Stretching zero-point energy of oxolan-2-one

Consider the 6 bonds to hydrogen of oxolan-2-one (SMILES O=C1CCCO1), in one puckered conformation, leaving out all other motion: 1 is C–H (1.098 Å, a = 1.93 Å⁻¹); 2 is C–H (1.104 Å, a = 1.94 Å⁻¹); 3 is C–H (1.099 Å, a = 1.94 Å⁻¹); 4 is C–H (1.102 Å, a = 1.95 Å⁻¹); 5 is C–H (1.099 Å, a = 1.95 Å⁻¹); 6 is C–H (1.105 Å, a = 1.97 Å⁻¹). With Δrᵢ a bond's extension and aᵢ its Morse parameter, let xᵢ = aᵢΔrᵢ ∈ ℝ, pᵢ = −i∂/∂xᵢ and yᵢ = 1 − exp(−xᵢ). Wilson's kinetic matrix and B3LYP/def2-SVP force constants, rounded and without couplings under 0.4%, give symmetric matrices g and f. In cm⁻¹, H = p·gp + y·fy, with

p·gp = 67.5p₁² + 68.2(p₂² + p₃²) + 68.9(p₄² + p₅²) + 70.4p₆² − 3.1p₁p₂ − 3.3p₃p₄ − 3.4p₅p₆,
y·fy = 36500y₁² + 34600(y₂² + y₄²) + 35600y₃² + 35300y₅² + 33200y₆² + 470y₁y₂ + 500y₃y₄ + 660y₅y₆.

Bound its lowest eigenvalue E. All claims are about this model, not about experiment.

Bounds, including any figure marked "at least", are rounded outwards (lower ones down, upper ones up); within lower bounds, ε and d·η/2 are rounded up, and the bonds' energies down. The percentages below come from the printed numbers.

Uncoupled, each bond would be a Morse oscillator with energy √(gᵢᵢfᵢᵢ) − gᵢᵢ/4, in all 1552.7587 + 1519.0880 + 1541.1284 + 1526.7763 + 1542.3166 + 1511.2165 = 9193.2845. Since |2gᵢⱼpᵢpⱼ| ≤ ε(gᵢᵢpᵢ² + gⱼⱼpⱼ²) for ε = |gᵢⱼ|/√(gᵢᵢgⱼⱼ), and likewise for f, paying for the cross terms leaves the shares (0.977, 0.977, 0.975, 0.975, 0.975, 0.975) of the gᵢᵢ and (0.993, 0.993, 0.992, 0.992, 0.99, 0.99) of the fᵢᵢ. So E ≥ 1529.55 + 1496.38 + 1515.78 + 1501.67 + 1515.41 + 1484.85 = 9043.64, and with one quantum in bond 6 the next level is at least 11910.4.

Completing a square with any vector field F(x) gives p·gp ≥ div F − F·g⁻¹F. Take F = N(y − η) for a matrix N with diagonal d, so that div F = Σdᵢ(1 − yᵢ), and put η = f⁻¹d/2. What remains is a quadratic form, and

E ≥ tr N − d·η/2 whenever f − Nᵀg⁻¹N ⪰ 0.

For N = diag(1556.8, 1523.4, 1544.8, 1530.7, 1547.9, 1517.2) that matrix has the pivots 576, 1.22, 588, 0.583, 504, 0.0634, and E ≥ 9220.8 − 100.58. The choice N = √(gf) makes the matrix vanish. Its trace is half the sum of the harmonic frequencies 3049.6, 3063.5, 3071.9, 3126.2, 3131.7, 3147.4, which before their rounding is at least 9295.1477. It has d = (1569.47, 1535.97, 1557.99, 1543.81, 1559.32, 1528.59) and η = (0.0214, 0.0221, 0.0217, 0.0222, 0.0219, 0.0228), whose unrounded values give d·η/2 ≤ 102.2017.

From above, take the product of exp(−bᵢ(1 − mᵢ)xᵢ + bᵢyᵢ), with b = (23.25, 22.52, 22.85, 22.41, 22.63, 21.72) and means ⟨y⟩ = m = (0.0214, 0.0221, 0.0217, 0.0222, 0.0219, 0.0228). Its energy is 4545.66 (kinetic) + 4546.01 (variances) + 102.41 (m·fm). Ritz's method multiplies it by polynomials in y. Each distance below is to the best opposite bound, 9192.954776 or 9192.954778, relative to the anharmonic correction 102.2017.

method | bound | distance | time
N diagonal | ≥ 9120.22 | 71% | 20 ms
N on bonds that meet (12 entries) | ≥ 9192.9460 | 0.0086% | 20 ms
N full (36 entries) | ≥ 9192.9460 | 0.0086% | 4 ms
degree 0 (1 function) | ≤ 9194.1 | 1.1% | 30 ms
degree 2 (28 functions) | ≤ 9192.972 | 0.017% | 30 ms
degree 4 (210 functions) | ≤ 9192.954795 | 1.9×10⁻⁵% | 60 ms
degree 6 (924 functions) | ≤ 9192.954778 | 2.0×10⁻⁶% | 70 ms

Temple's inequality, with the variance 0.001317 at degree 6 and the next level's bound 11910.4, gives E ≥ 9192.954776. That beats the full N. So 9192.954776 ≤ E ≤ 9192.954778 for oxolan-2-one, and the uncoupled value is too high by at least 0.32.

Forcing some entries of N to zero, and maximizing its trace again, shows what the 5 kinds of pair with the largest |NᵢⱼNⱼᵢ| are worth; the loss is the fall in the lower bound. Couplings are relative to the geometric mean of the diagonal, and the correlation of the y's is the Ritz state's.

pairs | bonds | in g | in f | correlation | loss
(3,4) | C–H, C–H | −0.024 | 0.007 | −0.015 | 26
(1,2) | C–H, C–H | −0.023 | 0.007 | −0.015 | 25
(5,6) | C–H, C–H | −0.024 | 0.010 | −0.017 | 22
(1,3) | C–H, C–H | 0 | 0 | 0.000 | <0.3
(1,4) | C–H, C–H | 0 | 0 | 0.000 | <0.3

For other masses, recalculate the full N, and the Ritz value at degree 6 with b and m adapted to the new g. A deuteron on bond 1 makes g₁₁ = 36.37 and 8783.0789 ≤ E ≤ 8783.0881. A deuteron on bond 2 makes g₂₂ = 36.75 and 8792.1124 ≤ E ≤ 8792.1215. A deuteron on bond 3 makes g₃₃ = 36.75 and 8786.2303 ≤ E ≤ 8786.2396. A deuteron on bond 4 makes g₄₄ = 37.12 and 8789.9737 ≤ E ≤ 8789.9830. A deuteron on bond 5 makes g₅₅ = 37.12 and 8785.8066 ≤ E ≤ 8785.8159. A deuteron on bond 6 makes g₆₆ = 37.97 and 8794.7636 ≤ E ≤ 8794.7728. In this model deuterium therefore prefers bond 1 (C–H), by at least 2.7 cm⁻¹.

Gaps and ratios use the printed bounds unless stated. Intermediate decimals and uncertified values are each rounded from full precision. The final lower bound is from Temple's inequality.